The order of the levels of a sum of two powers

In the continuum in three dimensions, H = −∇² + V(r) (ħ = 1, mass ½), with V(r) = r^(2/3) − 1/r^(2/3). A level's label starts with its number of radial nodes plus one. In what order do the lowest levels come, and how short a proof does each step have?

Bounds are rounded outwards (lower ones down, upper ones up), and each staircase's heights away from the curve that it bounds, sometimes with an extra margin. Gaps between levels come from the printed numbers.

At a fixed energy ε, w = √r times the radial function obeys w″ = Qw in the variable ln r, with Q = (ℓ + ½)² + r²(V − ε). By Sturm's theorem its zeros count the sector's levels below ε, and raising Q can only remove zeros. So a staircase above Q can prove that one level is below ε, and a staircase below Q that the next is above. The table lists consecutive levels from a validated integration, with the running number of states, not counting spin. It then gives the uncertified kinetic energy, the gap to the next level, between the middles of their intervals and relative to the lower one's kinetic energy, a separating ε, and the fewest steps found for the two staircases, with at most 60 each and round radii.

level | E between | states | ⟨T⟩ | gap | ε | steps
1s | 1.2273 and 1.2274 | 1 | 0.731 | 123% | 1.7 | 6 + 3
1p | 2.1241 and 2.1242 | 4 | 0.816 | 48% | 2.3 | 10 + 12
2s | 2.5158 and 2.5159 | 5 | 0.911 | 26% | 2.68 | 20 + 13
1d | 2.7519 and 2.7520 | 10 | 0.916 | 35% | 2.9 | 10 + 12
2p | 3.0741 and 3.0742 | 13 | 0.994 | 19% | 3.17 | 27 + 8
1f | 3.262 and 3.263 | 20 | 1.01 | 12% | 3.3 | 29 + 48
3s | 3.388 and 3.389 | 21 | 1.07 | 14% | 3.47 | 55 + 26
2d | 3.541 and 3.542 | 26 | 1.08 | 15% | 3.62 | 28 + 7
1g | 3.703 and 3.704 | 35 | 1.10 | – | – | –

Three of these pairs of staircases are written out below. On a step of height ±k², let a be k times its length in ln r. Then y = w′/w becomes k(y + k tanh a)/(k + y tanh a) for +k², and k(y − k tan a)/(k + y tan a) for −k². A finite first step starts w at y = k, and the last step adds a zero if it's entered with y < −k. A wall is an infinitely high step, which starts w at zero or ends the count. Each row gives the radius where a step ends, its height (proved in interval arithmetic), a, the new y and the zeros so far. The proof itself uses unrounded a and y.

For 1p < 2.3, Q = 2.25 − r^(4/3) − 2.3r² + r^(8/3), and a staircase above Q must give at least one zero:
r | height | a | y | zeros
0.81 | 2.26 | – | 1.503 | 0
1.2 | 0.56 | 0.2941 | 1.091 | 0
1.5 | −0.71 | 0.1880 | 0.7466 | 0
1.85 | −1.69 | 0.2726 | 0.3301 | 0
2.2 | −2.73 | 0.2863 | −0.1476 | 0
3.3 | −3.55 | 0.7640 | −2.111 | 0
3.9 | −1.18 | 0.1815 | −3.591 | 0
4.7 | 5.56 | 0.4400 | −7.067 | 0
6.4 | 37.36 | 1.887 | 11.78 | 1
∞ | wall | – | – | 1

For 2s > 2.3, Q = 0.25 − r^(4/3) − 2.3r² + r^(8/3), and a staircase below Q must give at most one zero:
r | height | a | y | zeros
0.12 | 0.16 | – | 0.4000 | 0
0.245 | −0.02 | 0.1009 | 0.2998 | 0
0.36 | −0.24 | 0.1885 | 0.1847 | 0
0.51 | −0.59 | 0.2675 | −0.02421 | 0
0.67 | −1.03 | 0.2769 | −0.3148 | 0
0.85 | −1.57 | 0.2982 | −0.7584 | 0
1.05 | −2.22 | 0.3148 | −1.491 | 0
1.35 | −3.21 | 0.4503 | −3.943 | 0
3.8 | −6.16 | 2.569 | −1.156 | 1
4.5 | −3.73 | 0.3265 | −2.270 | 1
5.4 | 1.44 | 0.2188 | −3.396 | 1
∞ | 13.46 | – | k ≈ 3.669 | 1

For 2s < 2.68, Q = 0.25 − r^(4/3) − 2.68r² + r^(8/3), and a staircase above Q must give at least two zeros:
r | height | a | y | zeros
0.175 | 0.26 | – | 0.5099 | 0
0.3 | 0.08 | 0.1525 | 0.4343 | 0
0.41 | −0.15 | 0.1210 | 0.3407 | 0
0.52 | −0.41 | 0.1522 | 0.2242 | 0
0.63 | −0.71 | 0.1617 | 0.08317 | 0
0.73 | −1.06 | 0.1517 | −0.07330 | 0
0.85 | −1.4 | 0.1801 | −0.2920 | 0
0.99 | −1.84 | 0.2068 | −0.6039 | 0
1.15 | −2.38 | 0.2311 | −1.065 | 0
1.35 | −3.04 | 0.2796 | −1.899 | 0
2.3 | −3.89 | 1.051 | 7.842 | 1
2.85 | −7.74 | 0.5965 | 2.043 | 1
3.8 | −9.21 | 0.8731 | −0.8746 | 1
4.3 | −7.4 | 0.3363 | −2.057 | 1
4.7 | −4.84 | 0.1957 | −3.060 | 1
5.1 | −1.17 | 0.08835 | −4.210 | 1
5.6 | 5.16 | 0.2125 | −6.102 | 1
6.3 | 17.64 | 0.4947 | −12.48 | 1
8.3 | 81.23 | 2.485 | 9.823 | 2
∞ | wall | – | – | 2

For 1d > 2.68, Q = 6.25 − r^(4/3) − 2.68r² + r^(8/3), and a staircase below Q must give no zeros:
r | height | a | y | zeros
1.2 | 2.74 | – | 1.655 | 0
1.55 | 1.23 | 0.2838 | 1.389 | 0
1.85 | −0.04 | 0.03539 | 1.109 | 0
2.1 | −1.03 | 0.1286 | 0.8567 | 0
2.4 | −2.08 | 0.1926 | 0.5157 | 0
2.75 | −3.03 | 0.2370 | 0.08900 | 0
4.1 | −3.72 | 0.7703 | −1.706 | 0
4.5 | −2.31 | 0.1415 | −2.288 | 0
4.9 | −0.26 | 0.04342 | −2.870 | 0
5.4 | 2.84 | 0.1637 | −3.589 | 0
6.1 | 8.38 | 0.3528 | −4.497 | 0
7.9 | 19.6 | 1.145 | −5.164 | 0
∞ | 70.81 | – | k ≈ 8.415 | 0

For 1d < 2.9, Q = 6.25 − r^(4/3) − 2.9r² + r^(8/3), and a staircase above Q must give at least one zero:
r | height | a | y | zeros
1.3 | 6.26 | – | 2.502 | 0
1.8 | 1.95 | 0.4544 | 1.757 | 0
2.2 | −0.54 | 0.1475 | 1.216 | 0
2.6 | −2.46 | 0.2620 | 0.6584 | 0
3 | −4.14 | 0.2912 | 0.04431 | 0
4.3 | −5.45 | 0.8404 | −2.509 | 0
5 | −1.69 | 0.1961 | −4.488 | 0
5.9 | 8.3 | 0.4768 | −10.40 | 0
8 | 60.66 | 2.371 | 8.796 | 1
∞ | wall | – | – | 1

For 2p > 2.9, Q = 2.25 − r^(4/3) − 2.9r² + r^(8/3), and a staircase below Q must give at most one zero:
r | height | a | y | zeros
0.55 | 1.1 | – | 1.049 | 0
0.8 | 0.2 | 0.1676 | 0.8083 | 0
1.05 | −0.9 | 0.2580 | 0.4556 | 0
1.3 | −2.1 | 0.3095 | −0.007095 | 0
1.55 | −3.3 | 0.3195 | −0.6089 | 0
1.85 | −4.8 | 0.3876 | −1.696 | 0
2.25 | −6.7 | 0.5067 | −4.922 | 0
4.8 | −10.5 | 2.455 | −1.010 | 1
5.4 | −7.2 | 0.3160 | −2.153 | 1
6.1 | −2.1 | 0.1766 | −3.281 | 1
7.2 | 7.4 | 0.4510 | −4.349 | 1
∞ | 31.3 | – | k ≈ 5.595 | 1